Testing 13 moments of four fermion modes

The c are fermion operators, and n = c†c. Does any state have these means?
  (a) ⟨n₂⟩ = 0.38, ⟨n₃⟩ = 0.28, ⟨n₄⟩ = 0.76, ⟨n₁n₃⟩ = 0.18, ⟨n₁n₄⟩ = 0.42, ⟨n₂n₃⟩ = 0.28, ⟨n₂n₄⟩ = 0.32, ⟨n₃n₄⟩ = 0.02, ⟨c†₂c₄⟩ = −0.22, ⟨n₁c†₃c₄⟩ = 0.24, ⟨n₂c†₁c₃⟩ = −0.12, ⟨n₃c†₂c₄⟩ = 0.24, ⟨c†₁c†₄c₃c₂⟩ = 0.16
  (b) ⟨n₂⟩ = 0.1, ⟨n₃⟩ = 0.5, ⟨n₄⟩ = 0.5, ⟨n₁n₃⟩ = 0.4, ⟨n₁n₄⟩ = 0.4, ⟨n₂n₃⟩ = 0, ⟨n₂n₄⟩ = 0, ⟨n₃n₄⟩ = 0.1, ⟨c†₂c₄⟩ = −0.2, ⟨n₁c†₃c₄⟩ = 0.3, ⟨n₂c†₁c₃⟩ = 0, ⟨n₃c†₂c₄⟩ = 0, ⟨c†₁c†₄c₃c₂⟩ = −0.2
  (c) ⟨n₂⟩ = 0.16, ⟨n₃⟩ = 0.96, ⟨n₄⟩ = 0.2, ⟨n₁n₃⟩ = 0.64, ⟨n₁n₄⟩ = 0.04, ⟨n₂n₃⟩ = 0.16, ⟨n₂n₄⟩ = 0, ⟨n₃n₄⟩ = 0.16, ⟨c†₂c₄⟩ = −0.16, ⟨n₁c†₃c₄⟩ = 0.16, ⟨n₂c†₁c₃⟩ = 0, ⟨n₃c†₂c₄⟩ = −0.16, ⟨c†₁c†₄c₃c₂⟩ = 0.08
  (d) ⟨n₂⟩ = 0.6, ⟨n₃⟩ = 0.1, ⟨n₄⟩ = 0.9, ⟨n₁n₃⟩ = 0, ⟨n₁n₄⟩ = 0.4, ⟨n₂n₃⟩ = 0, ⟨n₂n₄⟩ = 0.4, ⟨n₃n₄⟩ = 0.1, ⟨c†₂c₄⟩ = 0, ⟨n₁c†₃c₄⟩ = 0.2, ⟨n₂c†₁c₃⟩ = 0, ⟨n₃c†₂c₄⟩ = 0.1, ⟨c†₁c†₄c₃c₂⟩ = 0.1

(a) For A = x₁·n₂c₃ + x₂·n₃c₁ + x₃·c†₃c₄c₁ + x₄·c†₄c₃c₂ with real x, every state has ⟨A†A + AA†⟩ = xᵀMx ≥ 0 (the T2 condition). Here Mᵢⱼ is the real part of ⟨Oᵢ†Oⱼ + OⱼOᵢ†⟩, for the operators O in A. The given means are real, so the adjoint of each operator has the same mean:
  M₁₁ = ⟨n₂⟩; M₁₂ = −⟨n₂c†₁c₃⟩; M₁₃ = 0; M₁₄ = −⟨c†₂c₄⟩ + ⟨n₃c†₂c₄⟩
  M₂₂ = ⟨n₃⟩; M₂₃ = ⟨n₁c†₃c₄⟩; M₂₄ = −⟨c†₁c†₄c₃c₂⟩
  M₃₃ = ⟨n₃⟩ − ⟨n₁n₃⟩ + ⟨n₁n₄⟩ − ⟨n₃n₄⟩; M₃₄ = 0
  M₄₄ = ⟨n₄⟩ + ⟨n₂n₃⟩ − ⟨n₂n₄⟩ − ⟨n₃n₄⟩
With the given numbers, M = [[0.38, 0.12, 0, 0.46], [0.12, 0.28, 0.24, −0.16], [0, 0.24, 0.5, 0], [0.46, −0.16, 0, 0.7]]. No principal 2 × 2 minor is negative. Completing squares,
  50xᵀMx = (1/25)(12x₂ + 25x₃)² + (1/19)(19x₁ + 6x₂ + 23x₄)² + (1/646)(−145x₂ + 68x₄)² − (22271/850)x₂².

The squared forms are independent, so a negative coefficient makes xᵀMx negative for some x, and no state has these means. For example, A = n₂c₃ − n₃c₁ − c†₄c₃c₂ demands ⟨n₂⟩ + ⟨n₃⟩ + ⟨n₄⟩ + 2⟨c†₂c₄⟩ + ⟨n₂n₃⟩ − ⟨n₂n₄⟩ − ⟨n₃n₄⟩ + 2⟨n₂c†₁c₃⟩ − 2⟨n₃c†₂c₄⟩ − 2⟨c†₁c†₄c₃c₂⟩ ≥ 0, but 0.38 + 0.28 + 0.76 + 2·(−0.22) + 0.28 − 0.32 − 0.02 + 2·(−0.12) − 2·0.24 − 2·0.16 = −0.12.

(b) With the given numbers, M = [[0.1, 0, 0, 0.2], [0, 0.5, 0.3, 0.2], [0, 0.3, 0.4, 0], [0.2, 0.2, 0, 0.4]]. Completing squares,
  10xᵀMx = (x₁ + 2x₄)² + (1/4)(3x₂ + 4x₃)² + (1/44)(11x₂ + 8x₄)² − (16/11)x₄².

No state has these means: A = 2n₂c₃ + n₃c₁ − c†₃c₄c₁ − c†₄c₃c₂ demands 4⟨n₂⟩ + 2⟨n₃⟩ + ⟨n₄⟩ + 4⟨c†₂c₄⟩ − ⟨n₁n₃⟩ + ⟨n₁n₄⟩ + ⟨n₂n₃⟩ − ⟨n₂n₄⟩ − 2⟨n₃n₄⟩ − 2⟨n₁c†₃c₄⟩ − 4⟨n₂c†₁c₃⟩ − 4⟨n₃c†₂c₄⟩ + 2⟨c†₁c†₄c₃c₂⟩ ≥ 0, but 4·0.1 + 2·0.5 + 0.5 + 4·(−0.2) − 0.4 + 0.4 − 2·0.1 − 2·0.3 + 2·(−0.2) = −0.1.

(c) With the given numbers, M = [[0.16, 0, 0, 0], [0, 0.96, 0.16, −0.08], [0, 0.16, 0.2, 0], [0, −0.08, 0, 0.2]]. Completing squares,
  25xᵀMx = 4x₁² + (1/5)(4x₂ + 5x₃)² + (1/5)(−2x₂ + 5x₄)² + 20x₂².

No square has a negative coefficient, which proves nothing by itself. But the means are those of 4|1010⟩ + |1001⟩ + 2|0110⟩ + 2|0011⟩ (created in the order of the modes), of squared norm 25.

(d) With the given numbers, M = [[0.6, 0, 0, 0.1], [0, 0.1, 0.2, −0.1], [0, 0.2, 0.4, 0], [0.1, −0.1, 0, 0.4]]. Completing squares,
  10xᵀMx = (x₂ + 2x₃)² + (1/6)(6x₁ + x₄)² + (1/138)(−6x₂ + 23x₄)² − (6/23)x₂².

No state has these means: A = 3n₃c₁ − c†₃c₄c₁ + c†₄c₃c₂ demands 10⟨n₃⟩ + ⟨n₄⟩ − ⟨n₁n₃⟩ + ⟨n₁n₄⟩ + ⟨n₂n₃⟩ − ⟨n₂n₄⟩ − 2⟨n₃n₄⟩ − 6⟨n₁c†₃c₄⟩ − 6⟨c†₁c†₄c₃c₂⟩ ≥ 0, but 10·0.1 + 0.9 + 0.4 − 0.4 − 2·0.1 − 6·0.2 − 6·0.1 = −0.1.